Quantum Max Cut on a graph with 6 vertices and 9 edges, with weights

On 6 qubits, hᵢⱼ = (1 − SWAPᵢⱼ)/2 projects on a singlet. Bound the top eigenvalue λ of Σ w hᵢⱼ over the 9 edges:
w = 3 on 3–5, 5–6
w = 2 on 1–2, 2–3, 2–6
w = 1 on 2–5, 3–4, 4–5, 4–6

Bounds are rounded outwards (lower ones down, upper ones up). Percentages come from the printed bounds, and the share of λ that the matching achieves is rounded down.

Any state's score bounds λ from below. A maximum cut, {1,3,6} | {2,4,5}, misses 2–5, 4–5, and scores 14/2 as a product state. Singlets on the matching 1–2, 3–4, 5–6 leave 1/4 on the other edges, and score 6 + 10/4 = 8.5.

From above, a star of d edges has Σh ≤ (d+1)/2, so the positive parts of 2⟨h⟩ − 1 form a fractional matching. Its dual, yᵢ + yⱼ ≥ w with y = 3 on {5}, 2 on {2} and 1 on {4} (0 elsewhere), gives λ ≤ (16 + 6)/2 = 11.

Squares of Hermitian operators are nonnegative, and expand by h² = h and {hᵢⱼ, hᵢₖ} = (hᵢⱼ + hᵢₖ − hⱼₖ)/2. Images are under (3 6).
  (3 − 2h₁₂ − (h₂₃ + h₂₆))² = 9 − 6h₁₂ − 3.5(h₂₃ + h₂₆) − (h₁₃ + h₁₆) − 0.5h₃₆, weight 105
  (8 − 3h₂₃ − 4h₃₄ − 5h₃₅)² = 64 − 25.5h₂₃ − 32h₃₄ − 37.5h₃₅ − 6h₂₄ − 7.5h₂₅ − 10h₄₅, weight 8, 2 images
  (3 − 2(h₃₅ + h₅₆))² = 9 − 6(h₃₅ + h₅₆) − 2h₃₆, weight 8
  (6 − (h₂₅ + h₄₅) − 4(h₃₅ + h₅₆))² = 36 − 6.5(h₂₅ + h₄₅) − 20(h₃₅ + h₅₆) − 2(h₂₃ + h₂₆ + h₃₄ + h₄₆) − 0.5h₂₄ − 8h₃₆, weight 30
The weighted sum is ≥ 0, with constant 105×9 + 2×8×64 + 8×9 + 30×36 = 3121. Dropping non-edges, each coefficient of −h should reach 316w:
  1–2: 105×6 = 630, short by 2
  2–3, 2–6: 105×3.5 + 8×25.5 + 30×2 = 631.5, short by 0.5 each
  2–5: 2×8×7.5 + 30×6.5 = 315, short by 1
  3–4, 4–6: 8×32 + 30×2 = 316
  3–5, 5–6: 8×37.5 + 8×6 + 30×20 = 948
  4–5: 2×8×10 + 30×6.5 = 355
Since h ≤ 1, λ ≤ (3121 + 4)/316 < 9.8893.

Diagonalization certifies 9.71538 ≤ λ ≤ 9.71539. Measured from the lower end, the stars are 13% off and these squares 1.8%. At level k of a hierarchy, a semidefinite program finds the best sum of squares of degree-k polynomials in Paulis or swaps:
  Pauli level 1 (11 moments): λ ≤ 13.0001, 34% off
  swap level 1 (38 moments): λ ≤ 9.71539, <0.001% off
  Pauli level 2 (38 moments): λ ≤ 9.71539, <0.001% off
  swap level 2 (47 moments, 0.1 s): λ ≤ 9.71539, <0.001% off

Total spin 3 scores 0. For each lower total spin S, the top eigenvalue, and its bound from swap level 1 with ⟨hS²⟩ = S(S+1)⟨h⟩ imposed:
  S = 2, irrep [5,1], dimension 6 − 1 = 5: x/2 ≈ 5.825, where x³ − 22x² + 135x − 168 = 0; bound 5.825
  S = 1, irrep [4,2], dimension 15 − 6 = 9: 9.078; bound 9.080
  S = 0, irrep [3,3], dimension 20 − 15 = 5: x/2 ≈ 9.715, where x³ − 44x² + 625x − 2868 = 0; bound 9.716
Only S = 0 has a bound reaching λ.

By the printed squares alone, the matching achieves 8.5/9.8893 ≥ 85.9% of λ.